Choosing N-representability conditions beyond P, Q and G: two C–O σ bonds and two lone pairs of dimethoxymethane with its C3–O4 bond stretched to 3.30 Å

Dimethoxymethane (C₃H₈O₂, SMILES COCOC, with its heavy atoms numbered from the left), with its C3–O4 bond stretched from 1.38 to 3.30 Å. Bond lengths in Å: O4–C5 1.42. We keep 8 electrons in 6 localized RHF/6-31G* orbitals, and freeze the other 34. Filled in the mean field: 1 = σ(O4–C5), 2 = s(O4), 3 = p(O4), 4 = σ(C3–O4). Empty: 5 = σ*(C3–O4), 6 = σ*(O4–C5).

H = Σ h_pq E_pq + ½ Σ (pq|rs)(E_pq E_rs − δ_qr E_ps), where E_pq = a_p†a_q + b_p†b_q, and a and b annihilate up and down electrons. Our bounds are for this finite model, defined by these rounded integrals, with h_pq = h_qp, (pq|rs) = (qp|rs) = (rs|pq) and all others zero. Repulsion integrals under 10 were replaced by their mean field. All energies are in millihartree.
h11 = −4899, h22 = −5150, h33 = −4722, h44 = −3636, h55 = −2483, h66 = −3477, h12 = −414, h14 = −38, h15 = −38, h16 = −935, h24 = −45, h25 = 23, h26 = −1, h45 = 1354, h46 = −21, h56 = −1
(11|11) = 820, (11|22) = 559, (11|33) = 636, (11|44) = 468, (11|55) = 308, (11|66) = 692, (22|22) = 863, (22|33) = 727, (22|44) = 528, (22|55) = 352, (22|66) = 514, (33|33) = 765, (33|44) = 504, (33|55) = 335, (33|66) = 553, (44|44) = 461, (44|55) = 381, (44|66) = 412, (55|55) = 447, (55|66) = 280, (66|66) = 653
(12|12) = 25, (13|13) = 56, (14|14) = 36, (15|15) = 15, (16|16) = 180, (23|23) = 122, (24|24) = 76, (25|25) = 40, (26|26) = 43, (34|34) = 24, (35|35) = 12, (36|36) = 26, (45|45) = 187, (46|46) = 16
(11|12) = 46, (11|15) = 12, (11|16) = 96, (11|26) = 64, (11|45) = −202, (11|46) = 10, (22|15) = 13, (22|16) = 173, (22|24) = −11, (22|26) = −62, (22|45) = −240, (22|56) = 12, (33|12) = 39, (33|16) = 173, (33|45) = −225, (44|12) = 24, (44|14) = 12, (44|16) = 110, (44|24) = 14, (44|25) = −11, (44|45) = −112, (55|12) = 11, (55|16) = 63, (55|24) = 11, (55|25) = −10, (55|45) = 44, (66|12) = 22, (66|15) = 10, (66|16) = 35, (66|26) = 50, (66|45) = −169
(12|16) = 30, (12|26) = 25, (12|45) = −17, (13|23) = 48, (13|36) = 30, (14|15) = −22, (14|24) = 29, (14|25) = −21, (14|46) = 18, (14|56) = −15, (15|24) = −20, (15|25) = 14, (15|46) = −13, (15|56) = 10, (16|26) = −12, (16|45) = −73, (23|36) = 23, (24|25) = −55, (24|46) = 13, (24|56) = −11, (34|35) = −17, (46|56) = −11

How cheaply can we bound the energy E of the lowest singlet to within 0.1? The variational 2-RDM (two-electron reduced density matrix) lower bound, or bootstrap, is a semidefinite program. Its unknowns are the one- and two-body moments (expectation values), and it minimizes ⟨H⟩ under conditions that the true state meets. The moments that it finds, the minimizer, need not be those of any state. They can be taken real, and averaged over spin rotations and the changes of orbitals' signs that leave H unchanged. We start with the sum rules ⟨N⟩ = 8, ⟨E_pq N⟩ = 8⟨E_pq⟩ and ⟨S²⟩ = 0, and with ⟨O†O⟩ ≥ 0 for every O that removes two electrons (the P condition), adds two (Q) or moves one (G). At each step we try further conditions, going on to larger ones, up to a limit, if none gains much. We shortlist them by their results, and from that list keep the cheapest that meets the target, or else the cheapest that gains at least half as much as the best.

For orbital 1, say, α1 = a1†a1, β1 = b1†b1, α1′ = 1 − α1, n1 = E11, m1 = 2 − n1, S1 is its spin, and z1, s1 and d1 project on zero, single and double occupation. A configuration lists the number of electrons in each orbital. The upper bound comes from a trial state, here the lowest singlet eigenvector, at −21010.882. Its main configurations, with their weights rounded down, are 222200 75.7%, 222020 17.5%, 222110 5.2%, 022202 0.61%, 122111 0.34%, 022022 0.15%. Numbers are computed in floating point unless they are called proved. Proved bounds are rounded outwards. Unproved energies and gains can be off by 1 in their last digit, as we round them so that they add up. Working uses the printed numbers, an expectation value given without working uses the unrounded moments, and a 0 may be a small number rounded.

Step 1. P, Q and G give −21013.655, which leaves a gap of 2.773. We show a few of the moments, rounded, in units of 10⁻⁴. We mostly pick ones that differ a lot from the trial state's, or that a test below depends on.
moment | meaning | trial state | minimizer
d6 | σ*(O4–C5) doubly occupied | 96 | 117
m3 | holes in p(O4) | 5 | 28
z3 | p(O4) empty | 2 | 7
n5n6 | electrons in σ*(C3–O4) times electrons in σ*(O4–C5) | 126 | 222
S3·S5 | spin correlation of p(O4) and σ*(C3–O4) | 0 | −13
S4·S6 | spin correlation of σ(C3–O4) and σ*(O4–C5) | 8 | 11
E51E64 | electrons from σ(O4–C5) to σ*(C3–O4) and from σ(C3–O4) to σ*(O4–C5) | 222 | 438
Against the trial state, the minimizer changes the terms of H that move no electrons by +3.40. Among the others, it saves most on moving two electrons from σ(O4–C5) and σ(C3–O4) to σ*(C3–O4) and σ*(O4–C5) (−2.55), then a pair from σ(O4–C5) to σ*(O4–C5) (−2.03).

Erdahl's T1 condition is ⟨O†O + OO†⟩ ≥ 0 for any sum O of products of three annihilators. The three-body terms cancel. T2 is like T1, but for products of a creator followed by two annihilators. The negative eigenvalues of the whole T1 matrix, over spin orbitals, add up to −360 in those units, with most weight on products of the orbitals 156 (18%), 146 (17%), 456 (13%) and 145 (9%). Those of T2 add up to −2492, led by 4†16 (6%), 5†16 (6%), 6†46 (5%) and 6†56 (5%).

To find the numbered tests, we scan thousands of simple inequalities at the minimizer, and pick a few that it breaks, favouring short ones with a large estimated gain. For contrast, we sometimes add one that it meets.

(1) The spin of σ*(O4–C5) can't pair fully with σ(O4–C5) and σ*(C3–O4) at once. They have spin j ≤ 1, and its product with a spin ½ is at least −(j + 1)/2. So S6·(S1 + S5) ≥ −s6.
⟨s6 + S1·S6 + S5·S6⟩ = 29 + (−17) + (−17) = −5, which is impossible. The trial state gives 4.8.

(2) An odd number of electrons in σ*(C3–O4) leaves a net spin. With Y = n5 − 1 and T = 2 S3 + S5, Y + 2Tz is odd, so its square is at least 1, and averaging over rotations gives 3Y² + 4T² ≥ 3.
⟨Y²⟩ = ⟨1 − n5 + 2 d5⟩ = 10000 − 4139 + 2(1782) = 9425
⟨T²⟩ = ⟨3 s3 + ¾ s5 + 4 S3·S5⟩ = 3(13) + ¾(576) + 4(−13) = 419
⟨3Y² + 4T² − 3⟩ = 3(9425) + 4(419) − 30000 = −49, which is impossible. The trial state gives 0.

(3) The spin of σ(C3–O4) can couple to σ*(O4–C5) only while that holds one electron, and S4·S6 is −¾ in a singlet and ¼ in a triplet. So S4·S6 ≤ ¼ s6.
⟨¼ s6 − S4·S6⟩ = ¼(29) − 11 = −3.75, which is impossible. The trial state gives 3.8.

(4) Let T = S3 + S5 + S6, the spin of p(O4), σ*(C3–O4) and σ*(O4–C5), and X = s5 − s3 − s6. If just 5 is singly occupied, X = 1 and a spin is left over, so T² ≥ ¾. Otherwise X ≤ 0. So T² ≥ ¾X.
⟨T² − ¾X⟩ = ⟨(3/2) s3 + (3/2) s6 + 2 S3·S5 + 2 S3·S6 + 2 S5·S6⟩ = (3/2)(13) + (3/2)(29) + 2(−13) + 2(2) + 2(−17) = 7, so it holds. The trial state gives 21.3.

T2′ extends T2 by letting each of its two squares add its own single annihilators, on any of the same orbitals, to O. Three sets in braces give the orbitals for each of O's three factors. Doublet or quartet limits O to that spin. We can ask that a few orbitals have a positive reduced density matrix, with only the electron numbers and spins that the other orbitals can complete. Its higher moments are new unknowns, shared with any other condition on those orbitals.
A condition's cost is its number of Lagrange multipliers: one for an equation or inequality, and r(r + 1)/2 for each spin block with r rows, which makes 2034 for P, Q and G. Its least eigenvalue is that of its matrix at the current minimizer, in the moments' units, with a row for each distinct product of operators. Its gain is the rise in the bound when we add it and solve again. A density matrix has a row for each allowed state. Higher moments are chosen to make the least eigenvalue as large as possible, even where kept conditions share them.
To search for good orbitals for a type of condition, we estimate the gains of many choices, solve with up to three of the most promising, and list the best. Other candidates may just take the orbitals of a numbered test. In all we solve with 19 conditions, and list 11.
condition | cost | least eigenvalue | gain
density matrix of {3,5} | 15 | −0.54 | 0.021
density matrix of {4,6} | 15 | −2.4 | 0.022
(2) for every choice of orbitals | 30 | – | 0.021
(3) for every choice of orbitals | 30 | – | 0.029
quartet T2 on {1,5,6}†{1,6}{4,6} | 45 | −12 | 0.455
T1 on {4,5}{4,5}{1,5,6} | 58 | −24 | 0.441
(4) for every choice of orbitals | 60 | – | 0.000
(1) for every choice of orbitals | 60 | – | 0.046
density matrix of {1,5,6} | 91 | −2.2 | 0.713
doublet T2 on {4,5}†{1,6}{1,5,6} | 136 | −34 | 0.881
T2′ on {5,6}†{6}{1,4} | 146 | −12 | 0.358
We keep quartet T2 on {1,5,6}†{1,6}{4,6}, and the gap falls to 2.318.

Step 2.
moment | meaning | trial state | minimizer
m1n5 | holes in σ(O4–C5) times electrons in σ*(C3–O4) | 121 | 174
m4n6 | holes in σ(C3–O4) times electrons in σ*(O4–C5) | 130 | 193
n5n6 | electrons in σ*(C3–O4) times electrons in σ*(O4–C5) | 126 | 209
E61² | a pair from σ(O4–C5) to σ*(O4–C5) | −1782 | −1833
E61E54 | electrons from σ(O4–C5) to σ*(O4–C5) and from σ(C3–O4) to σ*(C3–O4) | 738 | 927

The negative eigenvalues of T1 add up to −264, led by 146 (20%), 156 (17%), 145 (13%) and 456 (13%). Those of T2 add up to −1796, led by 4†45 (6%), 5†45 (5%), 1†15 (5%) and 1†14 (5%).

We solve with 10 conditions, and list 5.
condition | cost | least eigenvalue | gain
doublet T2 on {1,6}†{1,6}{4,5} | 136 | −32 | 0.424
doublet T2 on {4,5}†{1,6}{1,5,6} | 136 | −26 | 0.484
T1 on {1,5,6}{1,5,6}{4,5,6} | 163 | −22 | 0.371
quartet T2 on {1,2,6}†{1,5,6}{4,5,6} | 171 | −13 | 0.712
T2 on {1,6}†{1,6}{4,5} | 172 | −32 | 0.467
We keep doublet T2 on {4,5}†{1,6}{1,5,6}, and the gap falls to 1.834.

Step 3.
moment | meaning | trial state | minimizer
m3 | holes in p(O4) | 5 | 30
z3 | p(O4) empty | 2 | 7
S3·S5 | spin correlation of p(O4) and σ*(C3–O4) | 0 | −15
E61² | a pair from σ(O4–C5) to σ*(O4–C5) | −1782 | −1821
E61E54 | electrons from σ(O4–C5) to σ*(O4–C5) and from σ(C3–O4) to σ*(C3–O4) | 738 | 922

The negative eigenvalues of T1 add up to −107, led by 456 (14%), 146 (14%), 166 (12%) and 455 (11%). Those of T2 add up to −957, led by 5†16 (5%), 6†56 (5%), 4†45 (5%) and 6†46 (5%).

(5) W = 2 S3·S5 + S3·S4 vanishes unless p(O4) has an unpaired electron. If only orbital 5 has one too, W ≥ −3/2, and if only 4 has, W ≥ −¾. If both have, W is ¾ in the quartet and −¾ ± ½√3 in the doublets. So, rounding down, W ≥ −(13/8) s3.
⟨(13/8) s3 + 2 S3·S5 + S3·S4⟩ = (13/8)(17) + 2(−15) + (−5) ≈ −7.4, which is impossible. The trial state gives 0.

Braces limit O to some orbitals.
We solve with 18 conditions, and list 9.
condition | cost | least eigenvalue | gain
density matrix of {3,5} | 15 | −0.45 | 0.020
quartet T2 on {1,4,6}†{1,6}{5,6} | 45 | −3.1 | 0.053
density matrix of {3,4,5} | 91 | −0.60 | 0.134
quartet T2 on {1,2,6}†{1,5,6}{4,5,6} | 171 | −4.7 | 0.255
T2 on {4,6}†{1,5}{4,6} | 172 | −3.9 | 0.029
T1 on {5,6}{1,4,5}{1,4,6} | 181 | −10 | 0.089
T1 on {1,4,5,6} | 220 | −10 | 0.103
density matrices of {1,3,6}, {3,4,5} and {4,5,6} | 273 | −1.3 | 0.404
quartet T2 on {1,2,4,5,6}†{1,5,6}{4,5,6} | 465 | −12 | 0.615
We keep the density matrices of {1,3,6}, {3,4,5} and {4,5,6}, and the gap falls to 1.430.

Step 4.
moment | meaning | trial state | minimizer
m2 | holes in s(O4) | 27 | 40
m3 | holes in p(O4) | 5 | 17
m4 | holes in σ(C3–O4) | 4120 | 4083
z4 | σ(C3–O4) empty | 1775 | 1756
E61E54 | electrons from σ(O4–C5) to σ*(O4–C5) and from σ(C3–O4) to σ*(C3–O4) | 738 | 884
Against the trial state, the minimizer changes the terms of H that move no electrons by +1.81. Among the others, it saves most on moving two electrons from σ(O4–C5) and σ(C3–O4) to σ*(C3–O4) and σ*(O4–C5) (−1.88), then a pair from σ(O4–C5) to σ*(O4–C5) (−0.59).

The negative eigenvalues of T1 add up to −110, led by 456 (14%), 455 (12%), 146 (10%) and 166 (10%). Those of T2 add up to −824, led by 5†16 (6%), 4†45 (5%), 5†45 (5%) and 4†16 (4%).

(6) This tests the amplitude for moving an electron from σ(C3–O4) to σ*(C3–O4) with the T1 operators u = a4a5b5, v = a4b4a5, w = b1a5a6 and x = a2b2a5, writing (u,v) for ⟨u†v + vu†⟩.
(u,u) = ⟨α4α5β5 + α4′α5′β5′⟩ = ⟨½ m4 + d5 − ½ m4n5⟩ = ½(4083) + 1764 − ½(7595) = 8
(v,v) = ⟨α4β4α5 + α4′β4′α5′⟩ = ⟨½ n5 + z4 − ½ m4n5⟩ = ½(4105) + 1756 − ½(7595) = 11
(w,w) = ⟨β1α5α6 + β1′α5′α6′⟩ = ⟨½ m1 − ¼ m1n5 − ¼ m1n6 + ¼ n5n6 − ⅓ S1·S5 − ⅓ S1·S6 + ⅓ S5·S6⟩ = ½(221) − ¼(105) − ¼(402) + ¼(138) − ⅓(8) − ⅓(−21) + ⅓(−19) = 16.25
(x,x) = ⟨α2β2α5 + α2′β2′α5′⟩ = ⟨½ n5 + z2 − ½ m2n5⟩ = ½(4105) + 9 − ½(46) = 2038.5
(u,v) = ⟨b5†b4α4′ − b5†b4α5⟩ = ⟨−½ E54n5 + ½ E54m4⟩ = −½(−1389) + ½(−1378) = 5.5
(u,w) = ⟨−a6†b1†b5a4⟩ = ⟨−⅙ E14E65 − ⅓ E64E15⟩ = −⅙(5) − ⅓(21) ≈ −7.8
(u,x) = ⟨−a4†b5†b2a2⟩ = ⟨−½ E42E52⟩ = −½(61) = −30.5
(v,w) = ⟨a6†b1†b4a4⟩ = ⟨½ E14E64⟩ = ½(12) = 6
(v,x) = ⟨a4†b4†b2a2⟩ = ⟨½ E42²⟩ = ½(159) = 79.5
(w,x) = ⟨a6†b1†b2a2⟩ = ⟨½ E12E62⟩ = ½(11) = 5.5
For O = 20u − 19v + 13w + x, (O,O) = 400(8) + 361(11) + 169(16.25) + 2038.5 − 760(5.5) + 520(−7.8) + 40(−30.5) − 494(6) − 38(79.5) + 26(5.5) ≈ −3342, which is impossible. The trial state gives 2109.

We solve with 13 conditions, and list 7.
condition | cost | least eigenvalue | gain
(6) with any coefficients | 10 | −4.0 | 0.016
T1 on {5,6}{1,2,4}{2,4,5} | 370 | −8.6 | 0.063
doublet T2 on {1,2,6}†{4,5,6}{4,5,6} | 378 | −8.0 | 0.063
quartet T2 on {1,2,6}†{1,2,6}{2,4,5,6} | 378 | −4.7 | 0.318
T2′ on {1,4,5,6}†{5}{4,5,6} | 442 | −8.1 | 0.041
quartet T2 on {1,2,4,5,6}†{1,5,6}{4,5,6} | 465 | −12 | 0.393
T1 on {2,5}{1,4,5}{1,2,4,6} | 480 | −9.5 | 0.170
We keep quartet T2 on {1,2,6}†{1,2,6}{2,4,5,6}, and the gap falls to 1.112.

Step 5.
moment | meaning | trial state | minimizer
d5 | σ*(C3–O4) doubly occupied | 1780 | 1769
m3 | holes in p(O4) | 5 | 18
m3n5 | holes in p(O4) times electrons in σ*(C3–O4) | 3 | 26
E61E54 | electrons from σ(O4–C5) to σ*(O4–C5) and from σ(C3–O4) to σ*(C3–O4) | 738 | 875
E64E15 | electrons from σ(C3–O4) to σ*(O4–C5) and from σ*(C3–O4) to σ(O4–C5) | 1 | 20

The negative eigenvalues of T1 add up to −93, led by 455 (13%), 166 (12%), 146 (12%) and 456 (12%). Those of T2 add up to −622, led by 5†16 (8%), 4†16 (6%), 4†45 (6%) and 1†45 (5%).

(7) This tests the amplitude for moving two electrons from σ(C3–O4) and σ*(C3–O4) to σ(O4–C5) and σ*(O4–C5) with the T1 operators u = a4a5b5, v = b1a5a6, w = a4b4a5 and x = a1b5a6.
(u,u) = ⟨α4α5β5 + α4′α5′β5′⟩ = ⟨½ m4 + d5 − ½ m4n5⟩ = 7
(v,v) = ⟨β1α5α6 + β1′α5′α6′⟩ = ⟨½ m1 − ¼ m1n5 − ¼ m1n6 + ¼ n5n6 − ⅓ S1·S5 − ⅓ S1·S6 + ⅓ S5·S6⟩ = 14
(w,w) = ⟨α4β4α5 + α4′β4′α5′⟩ = ⟨½ n5 + z4 − ½ m4n5⟩ = 10
(x,x) = ⟨α1β5α6 + α1′β5′α6′⟩ = ⟨½ m1 − ¼ m1n5 − ¼ m1n6 + ¼ n5n6 − ⅓ S1·S5 + ⅓ S1·S6 − ⅓ S5·S6⟩ = 15
(u,v) = ⟨−a6†b1†b5a4⟩ = ⟨−⅙ E14E65 − ⅓ E64E15⟩ = −7
(u,w) = ⟨b5†b4α4′ − b5†b4α5⟩ = ⟨−½ E54n5 + ½ E54m4⟩ = 4
(u,x) = ⟨−a1†a6†a5a4⟩ = ⟨−⅙ E14E65 + ⅙ E64E15⟩ = 3
(v,w) = ⟨a6†b1†b4a4⟩ = ⟨½ E14E64⟩ = 7
(v,x) = ⟨−a1†b5†b1a5⟩ = ⟨⅔ S1·S5⟩ = 7
(w,x) = 0
For O = 4u + 3v − 3w − 2x, (O,O) = 16(7) + 9(14) + 9(10) + 4(15) + 24(−7) − 24(4) − 16(3) − 18(7) − 12(7) + 12(0) = −134, which is impossible. The trial state gives 107. Mixing in 134/241 ≈ 56% of the trial state would repair it, so alone it can close at most that much of the gap.

We solve with 23 conditions, and list 12.
condition | cost | least eigenvalue | gain
(7) alone | 1 | – | 0.017
density matrix of {1,5,6} | 91 | −0.52 | 0.091
T2 on {1,4,6}†{5}{4,5,6} | 141 | −4.2 | 0.028
T1 on {1,4,5,6} | 220 | −6.8 | 0.052
quartet T2 on {1,2,4,5,6}†{1,5,6}{4,5,6} | 465 | −9.1 | 0.202
T1 on {2,5}{1,4,5}{1,2,4,6} | 480 | −8.4 | 0.091
T2′ on {1,4,5} | 606 | −4.3 | 0.030
T1 on {1,2,3,4,6} | 875 | −6.3 | 0.322
T2′ on {1,4,5,6}†{1,5,6}{1,4,5,6} | 2646 | −19 | 0.376
all of T1 | 2695 | −12 | 0.526
T2′ on {1,4,5,6} | 2928 | −20 | 0.393
T2 on {1,2,4,5,6}†{1,5,6}{4,5,6} | 2950 | −17 | 0.286
We keep T1 on {1,2,3,4,6}, and the gap falls to 0.790.

Step 6.
moment | meaning | trial state | minimizer
d5 | σ*(C3–O4) doubly occupied | 1780 | 1767
m1m4 | holes in σ(O4–C5) times holes in σ(C3–O4) | 117 | 77
m1n5 | holes in σ(O4–C5) times electrons in σ*(C3–O4) | 121 | 89
E61E54 | electrons from σ(O4–C5) to σ*(O4–C5) and from σ(C3–O4) to σ*(C3–O4) | 738 | 868
E64E15 | electrons from σ(C3–O4) to σ*(O4–C5) and from σ*(C3–O4) to σ(O4–C5) | 1 | 25

The negative eigenvalues of T1 add up to −101, led by 455 (17%), 146 (12%), 456 (12%) and 445 (12%). Those of T2 add up to −637, led by 5†16 (9%), 4†16 (8%), 4†45 (6%) and 1†45 (6%).

(8) This tests the amplitude for moving two electrons from σ(C3–O4) and σ*(C3–O4) to σ(O4–C5) and σ*(O4–C5) with the T1 operators u = a4a5b5, v = b1a5a6, w = a1a4b6 and x = a1b5a6.
(u,u) = ⟨α4α5β5 + α4′α5′β5′⟩ = ⟨½ m4 + d5 − ½ m4n5⟩ = 6
(v,v) = ⟨β1α5α6 + β1′α5′α6′⟩ = ⟨½ m1 − ¼ m1n5 − ¼ m1n6 + ¼ n5n6 − ⅓ S1·S5 − ⅓ S1·S6 + ⅓ S5·S6⟩ = 14
(w,w) = ⟨α1α4β6 + α1′α4′β6′⟩ = ⟨½ n6 + ¼ m1m4 − ¼ m1n6 − ¼ m4n6 + ⅓ S1·S4 − ⅓ S1·S6 − ⅓ S4·S6⟩ = 19
(x,x) = ⟨α1β5α6 + α1′β5′α6′⟩ = ⟨½ m1 − ¼ m1n5 − ¼ m1n6 + ¼ n5n6 − ⅓ S1·S5 + ⅓ S1·S6 − ⅓ S5·S6⟩ = 15
(u,v) = ⟨−a6†b1†b5a4⟩ = ⟨−⅙ E14E65 − ⅓ E64E15⟩ = −10
(u,w) = ⟨−a5†b5†b6a1⟩ = ⟨−½ E51E56⟩ = 9
(u,x) = ⟨−a1†a6†a5a4⟩ = ⟨−⅙ E14E65 + ⅙ E64E15⟩ = 3
(v,w) = 0
(v,x) = ⟨−a1†b5†b1a5⟩ = ⟨⅔ S1·S5⟩ = 5
(w,x) = ⟨−a6†b5†b6a4⟩ = ⟨−⅙ E54n6 − ⅓ E64E56⟩ = −5
For O = 3u + 2v − w − x, (O,O) = 9(6) + 4(14) + 19 + 15 + 12(−10) − 6(9) − 6(3) − 4(0) − 4(5) + 2(−5) = −78, which is impossible. The trial state gives 58.

We solve with 7 conditions, and list 5.
condition | cost | least eigenvalue | gain
(8) with any coefficients | 10 | −5.6 | 0.013
T1 on {1,4}{4,5}{5,6} | 88 | −8.6 | 0.023
quartet T2 on {1,2,4,5,6} | 1275 | −15 | 0.338
all of T1 | 2695 | −16 | 0.204
doublet T2 on {1,2,4,5,6}†{1,4,5}{1,4,5,6} | 2850 | −19 | 0.214
We keep quartet T2 on {1,2,4,5,6}, and the gap falls to 0.452.

Step 7.
moment | meaning | trial state | minimizer
m1m4 | holes in σ(O4–C5) times holes in σ(C3–O4) | 117 | 79
m1n5 | holes in σ(O4–C5) times electrons in σ*(C3–O4) | 121 | 88
m4n6 | holes in σ(C3–O4) times electrons in σ*(O4–C5) | 130 | 94
E54 | an electron from σ(C3–O4) to σ*(C3–O4) | 1469 | 1463
E61E54 | electrons from σ(O4–C5) to σ*(O4–C5) and from σ(C3–O4) to σ*(C3–O4) | 738 | 826
Against the trial state, the minimizer changes the terms of H that move no electrons by +0.76. Among the others, it saves most on moving two electrons from σ(O4–C5) and σ(C3–O4) to σ*(C3–O4) and σ*(O4–C5) (−1.13), then an electron from σ(C3–O4) to σ*(C3–O4) (−0.47).

The negative eigenvalues of T1 add up to −8, led by 455 (34%), 456 (20%), 445 (11%) and 255 (11%). Those of T2 add up to −78, led by 6†16 (14%), 5†45 (11%), 4†45 (10%) and 1†16 (7%).

We solve with 12 conditions, and list 7.
condition | cost | least eigenvalue | gain
density matrix of {1,4,5,6} | 507 | −0.48 | 0.287
all of T1 | 2695 | −2.0 | 0.060
doublet T2 on {1,2,4,5,6}†{1,4,5}{1,4,5,6} | 2850 | −5.2 | 0.058
doublet T2 on {1,2,4,5,6}†{4,5,6}{1,4,5,6} | 2850 | −5.2 | 0.046
T2′ on {1,4,5,6} | 2928 | −7.7 | 0.099
T2 on {1,2,4,5,6}†{1,5,6}{1,2,4,6} | 6085 | −8.4 | 0.113
T2′ on {1,2,4,5,6}†{4,5,6}{1,2,4,6} | 7140 | −12 | 0.271
We keep the density matrix of {1,4,5,6}, and the gap falls to 0.165.

Step 8. The unit is now 10⁻⁵.
moment | meaning | trial state | minimizer
m3 | holes in p(O4) | 45 | 75
m4n5 | holes in σ(C3–O4) times electrons in σ*(C3–O4) | 76695 | 76492
S3·S5 | spin correlation of p(O4) and σ*(C3–O4) | 0 | −13
E21 | an electron from σ(O4–C5) to s(O4) | 485 | 517
E61E54 | electrons from σ(O4–C5) to σ*(O4–C5) and from σ(C3–O4) to σ*(C3–O4) | 7376 | 7518

The negative eigenvalues of T1 add up to −34, led by 455 (56%), 445 (16%), 166 (11%) and 366 (4%). Those of T2 add up to −136, led by 6†16 (10%), 5†45 (6%), 6†66 (5%) and 3†25 (5%).

We solve with 4 conditions, and list 3.
condition | cost | least eigenvalue | gain
density matrix of {1,2,3,5} | 507 | −0.03 | 0.001
all of T1 | 2695 | −13 | 0.030
T2′ on {1,2,4,5,6}†{4,5,6}{1,2,4,6} | 7140 | −15 | 0.069
We keep T2′ on {1,2,4,5,6}†{4,5,6}{1,2,4,6}, and the gap falls to 0.096.

These eight additions cost 10629, and meet the target. Leaving out each addition in turn would lose 0.000, 0.000, 0.000, 0.000, 0.027, 0.005, 0.085 and 0.069. So quartet T2 on {1,2,6}†{1,2,6}{2,4,5,6}, the costliest that the target can spare, could now be dropped, which would save 378 and leave a gap of 0.096. For comparison, P, Q and G would leave 0.987 with all of T1 at a cost of 2695, or 0.067 with all of T2′ at a cost of 30201.

For the conditions that we kept, the Lagrange multipliers write H as a constant plus terms with nonnegative expectation values (a sum-of-squares certificate, too long to print). Rounding them and the trial state, checking in exact arithmetic and rounding the result outwards proves −21010.979 ≤ E ≤ −21010.881.
Evaluating the certificate in the trial state shows where the remaining gap is, rounded so as to add up: 0.014 in P, 0.008 in Q, 0.014 in G, 0.008 in T1 on {1,2,3,4,6}, 0.005 in quartet T2 on {1,2,4,5,6}, 0.017 in the density matrix of {1,4,5,6} and 0.030 in T2′ on {1,2,4,5,6}†{4,5,6}{1,2,4,6}. The other conditions have under 0.001 each.